Glauber dynamics of the hard-core gas on the checkerboard lattice

Every site of the checkerboard lattice (each site has 4 axial bonds and 2 diagonal bonds) has a particle (●) or none (○). A configuration's weight has a factor 0 per bond with both ends occupied and 1/5 per particle. At rate 1 each site is redrawn given the rest. Bound the generator's least nonzero decay rate Δ, for all large periodic systems whose sides are multiples of 6 cells.

All bounds and ranges are rounded outwards (lower limits down, upper ones up). The percentage width comes from the printed bounds.

Dobrushin's bound. A one-site difference between two coupled copies heals at rate 1. It spreads to a neighbour no faster than its influence, the total variation by which it changes that neighbour's law. So Δ ≥ 1 − Σ influence. Throughout, outside neighbours are treated as independent, even if shared or adjacent, which only adds cases. A site's law, as one neighbour (the partner) changes, with one row for each value of its odds:
other neighbours | odds ●:○ without the partner | P(●) if the partner is ●, ○ | influence
axial bond:
axial ●●●, diagonal ●● | 0:1 | 0, 0 | 0
axial ○○○, diagonal ○○ | 1:5 | 0, 1/6 | 1/6
diagonal bond:
axial ●●●●, diagonal ● | 0:1 | 0, 0 | 0
axial ○○○○, diagonal ○ | 1:5 | 0, 1/6 | 1/6
Here 1 − (4·1/6 + 2·1/6) is 0, so it fails.

Pairs. Minus the generator is a sum H of projectors hₓ = 1 − (conditional average over site x), which commute unless adjacent, so H² ≥ H + Σ{h,h′} over bonds. Also {h,h′} ≥ −c(h + h′), with c the two sites' maximal correlation given the rest. The largest distinct values:
bond | their odds without each other | joint weights | c²
axial | 1:5, 1:5 | [[0,1], [1,5]] | 1²/(1·6·1·6) = 1/36
diagonal | 1:5, 1:5 | [[0,1], [1,5]] | 1²/(1·6·1·6) = 1/36
So the largest c on each bond equals the largest influence, and this gains nothing on Dobrushin.

Clusters. A semidefinite program shares the products in H² among the bonds and the connected sets of k sites, so that each set's Σb{h,h′} + Σah is ≥ 0 for every boundary. Then Δ ≥ 1 − Σa, summed over the sets that contain a site.
k | shapes | boundary cases | Δ ≥ (each a constant) | Δ ≥ (each a depends on the neighbours) | unknowns in the latter | seconds
2 | 2 | 4 | none | none | 2 | 0.02
3 | 4 | 26 | 0.499 | 0.499 | 20 | 0.04
4 | 12 | 132 | 0.666 | 0.666 | 86 | 0.2
Without the positive products of non-neighbours, k = 4 gives 0.666.

Upper bound. Δ ≤ ⟨H²⟩/⟨H⟩ for any test function. Take Σεₓuₓ, with u = 1, 0 on ●, ○ and ε having phases in multiples of π/3 whose differences have mean cosine −1/4 on axial bonds and −1/2 on diagonal bonds (averaging over the pattern's symmetric images gives every such bond that mean). With dₓ = hₓuₓ, the ratio is 1 + 2Σ_bonds Re(ε*ε′)⟨dd′⟩/Σ_sites |ε|²⟨d²⟩. Each average lies between its extremes over all boundary conditions of a surrounding patch:
patch | ⟨d²⟩ | ⟨dd′⟩ axial | ⟨dd′⟩ diagonal | Δ ≤
10 sites (0.04 s) | 0.06 to 0.139 | 0.0066 to 0.0199 | 0.0065 to 0.0199 | 0.906
14 sites (0.07 s) | 0.06 to 0.115 | 0.0066 to 0.016 | 0.0065 to 0.0199 | 0.887
20 sites (1 s) | 0.0626 to 0.0942 | 0.0069 to 0.0122 | 0.0068 to 0.0151 | 0.855
Per cell, the last is 1 + (−2·0.0069 − 2·0.0068)/(2·0.0942). So 0.666 ≤ Δ ≤ 0.855, a width of 22% of the upper bound.